Mean inverse distances in the exact ground state of masses 2, 1 and ∞ and charges −1, −1 and 6

In the 3D continuum (ħ = 1), three particles with masses 2, 1 and ∞ and charges −1, −1 and 6 have
H = p₁²/4 + p₂²/2 + 1/r₁₂ − 6/r₁₃ − 6/r₂₃.
E is the bottom of the spectrum, with particle 3 fixed. Bound ⟨1/r₁₂⟩ and ⟨1/r₂₃⟩ in the ground state.

Final and intermediate bounds are rounded outwards (lower ones down, upper ones up), with their coefficients rounded in the safe direction and ⟨r₁₂⟩ up. Percentages come from the printed numbers.

1. A trial state. Any state's mean energy bounds E from above. Put r₁₂ = x + y, r₁₃ = x + z, r₂₃ = y + z, with volume r₁₂r₁₃r₂₃ dx dy dz. For the weight exp(−αx − βy − γz), let Π = αβγ. In units of 1/Π³, the overlap (the integral of 1) is 2(α + β + γ)(αβ + αγ + βγ) − 4Π, and the integral of 1/r₁₂ is 2α²β² + (α + β + γ)Π. By parts, ψ = e^(−F) has ⟨p²⟩ = ⟨∇²F⟩/2. Take ψ = exp(−9r₁₃/2 − 2r₂₃).
ψ² has (α, β, γ) = (9, 4, 13), Π = 468 and overlap 2·26·205 − 4·468 = 8788. 1/r₁₂ gives 2·36² + 12168 = 14760, 1/r₁₃ gives 2·117² + 12168 = 39546 and 1/r₂₃ gives 2·52² + 12168 = 17576.
Then p₁² gives (9/2)·39546 = 177957 and p₂² gives 2·17576 = 35152. The kinetic energy is (1/4)·177957 + (1/2)·35152 = 248261/4 and the net attraction is −14760 + 6·39546 + 6·17576 = 327972.
Multiplying the exponents by λ gives ⟨H⟩ ≤ 7.0625λ² − 37.3204λ. At λ ≈ 2.642, E ≤ −37.3204²/(4·7.0625) ≤ −49.303. That's below the threshold −36, so a ground state exists.

2. Bazley's bound. Without 1/r₁₂ the ground state is exp(−12r₁₃ − 6r₂₃), at −36 − 18 = −54, and the next level is 27/2 higher. The bare ground state has ⟨r₁₂⟩ = 3/24 + 3/12 − (3·12² + 7·12·6 + 3·6²)/(2·18³) = 185/648, so by Cauchy–Schwarz 1/r₁₂ is at least 1/(185/648) times its projector. That lifts this one state and leaves the next level where it is.
E ≥ −54 + min(1/(185/648), 27/2) = −9342/185 ≥ −50.498.

3. Varying the repulsion. The ground state is a trial state for H + s/r₁₂, so a lower bound L on that gives s⟨1/r₁₂⟩ ≥ L + 49.303.
s = −1: L = −54, so ⟨1/r₁₂⟩ ≤ 4.70.
s = −0.5: L = −54 + min((1/2)/0.2855, 27/2) ≥ −52.249, so ⟨1/r₁₂⟩ ≤ 5.90.
s = 1.4: L = −54 + min(2.4/0.2855, 27/2) ≥ −45.594, so ⟨1/r₁₂⟩ ≥ 2.64.
s = 2.8: L = −54 + min(3.8/0.2855, 27/2) ≥ −40.691, so ⟨1/r₁₂⟩ ≥ 3.07.
s = 4.7: L = −54 + min(5.7/0.2855, 27/2) = −40.5, so ⟨1/r₁₂⟩ ≥ 1.87.

4. Varying particle 2's attraction. The same works for H + s/r₂₃. For 1s exponents a and b, ⟨r₁₂⟩ = 3/(2a) + 3/(2b) − (3a² + 7ab + 3b²)/(2(a + b)³).
s = −3: the exponent becomes 9 and ⟨r₁₂⟩ ≤ 0.2145; L = −36 − 9²/2 + min(1/0.2145, 27) ≥ −71.838, so ⟨1/r₂₃⟩ ≤ 7.52.
s = −2: the exponent becomes 8 and ⟨r₁₂⟩ ≤ 0.2315; L = −36 − 8²/2 + min(1/0.2315, 24) ≥ −63.681, so ⟨1/r₂₃⟩ ≤ 7.19.
s = 2: the exponent becomes 4 and ⟨r₁₂⟩ ≤ 0.4004; L = −36 − 4²/2 + min(1/0.4004, 6) ≥ −41.503, so ⟨1/r₂₃⟩ ≥ 3.9.
s = 3: the exponent becomes 3 and ⟨r₁₂⟩ ≤ 0.5197; L = −36 − 3²/2 + min(1/0.5197, 3.375) ≥ −38.576, so ⟨1/r₂₃⟩ ≥ 3.57.

5. The virial theorem. The kinetic energy is T = −E ≥ 49.303, and dilating the bare bound −54 limits the attraction to 2√(54T). The repulsion is the attraction less 2T, and that limit falls for T > 27/2, so ⟨1/r₁₂⟩ ≤ 2(√(54·49.303) − 49.303) ≤ 4.60.

Result: 3.07 ≤ ⟨1/r₁₂⟩ ≤ 4.60 and 3.9 ≤ ⟨1/r₂₃⟩ ≤ 7.19. The trial state has 4.44 and 5.28, and the widths are 34.5% and 62.3% of those, against 2.4% for the energy. A large basis gives 4.39 and 5.38 (uncertified).

Second case. Three particles with masses 2, 1 and ∞ and charges −1/2, −1 and 6 have
H = p₁²/4 + p₂²/2 + 1/(2r₁₂) − 3/r₁₃ − 6/r₂₃.

1. A trial state. Take ψ = exp(r₁₂/2 − 17r₁₃/2 − 17r₂₃/2).
ψ² has (α, β, γ) = (16, 16, 34), Π = 8704 and overlap 2·66·1344 − 4·8704 = 142592. 1/r₁₂ gives 2·256² + 574464 = 705536, 1/r₁₃ gives 2·544² + 574464 = 1166336 and 1/r₂₃ gives 2·544² + 574464 = 1166336.
Then p₁² gives −(1/2)·705536 + (17/2)·1166336 = 9561088 and p₂² gives −(1/2)·705536 + (17/2)·1166336 = 9561088. The kinetic energy is (1/4)·9561088 + (1/2)·9561088 = 7170816 and the net attraction is −(1/2)·705536 + 3·1166336 + 6·1166336 = 10144256.
Multiplying the exponents by λ gives ⟨H⟩ ≤ 50.2891λ² − 71.1418λ. At λ ≈ 0.7073, E ≤ −71.1418²/(4·50.2891) ≤ −25.160. That's below the threshold −18, so a ground state exists.

2. Bazley's bound. Without 1/(2r₁₂) the ground state is exp(−6r₁₃ − 6r₂₃), at −9 − 18 = −27, and the next level is 27/4 higher. The bare ground state has ⟨r₁₂⟩ = 35/(16·6) = 35/96, so by Cauchy–Schwarz 1/(2r₁₂) is at least (1/2)/(35/96) times its projector.
E ≥ −27 + min((1/2)/(35/96), 27/4) = −897/35 ≥ −25.629.

3. Varying the repulsion. The ground state is a trial state for H + s/r₁₂, so a lower bound L on that gives s⟨1/r₁₂⟩ ≥ L + 25.160.
s = −0.5: L = −27, so ⟨1/r₁₂⟩ ≤ 3.68.
s = −0.25: L = −27 + min((1/4)/0.3646, 27/4) ≥ −26.315, so ⟨1/r₁₂⟩ ≤ 4.62.
s = 0.9: L = −27 + min(1.4/0.3646, 27/4) ≥ −23.161, so ⟨1/r₁₂⟩ ≥ 2.22.
s = 1.9: L = −27 + min(2.4/0.3646, 27/4) ≥ −20.418, so ⟨1/r₁₂⟩ ≥ 2.49.
s = 3.1: L = −27 + min(3.6/0.3646, 27/4) = −20.25, so ⟨1/r₁₂⟩ ≥ 1.58.

4. Varying particle 2's attraction. The same works for H + s/r₂₃.
s = −2: the exponent becomes 8 and ⟨r₁₂⟩ ≤ 0.3217; L = −9 − 8²/2 + min((1/2)/0.3217, 6.75) ≥ −39.446, so ⟨1/r₂₃⟩ ≤ 7.15.
s = −1: the exponent becomes 7 and ⟨r₁₂⟩ ≤ 0.3394; L = −9 − 7²/2 + min((1/2)/0.3394, 6.75) ≥ −32.027, so ⟨1/r₂₃⟩ ≤ 6.87.
s = 1: the exponent becomes 5 and ⟨r₁₂⟩ ≤ 0.4024; L = −9 − 5²/2 + min((1/2)/0.4024, 6.75) ≥ −20.258, so ⟨1/r₂₃⟩ ≥ 4.90.
s = 2: the exponent becomes 4 and ⟨r₁₂⟩ ≤ 0.463; L = −9 − 4²/2 + min((1/2)/0.463, 6) ≥ −15.921, so ⟨1/r₂₃⟩ ≥ 4.61.

5. The virial theorem. The kinetic energy is T = −E ≥ 25.160, and dilating the bare bound −27 limits the attraction to 2√(27T). The repulsion is the attraction less 2T, and that limit falls for T > 27/4, so ⟨1/r₁₂⟩ ≤ 2(√(27·25.160) − 25.160)/(1/2) ≤ 3.62.

Result: 2.49 ≤ ⟨1/r₁₂⟩ ≤ 3.62 and 4.90 ≤ ⟨1/r₂₃⟩ ≤ 6.87. The trial state has 3.50 and 5.79, and the widths are 32.3% and 34.0% of those, against 1.9% for the energy. A large basis gives 3.52 and 5.85 (uncertified).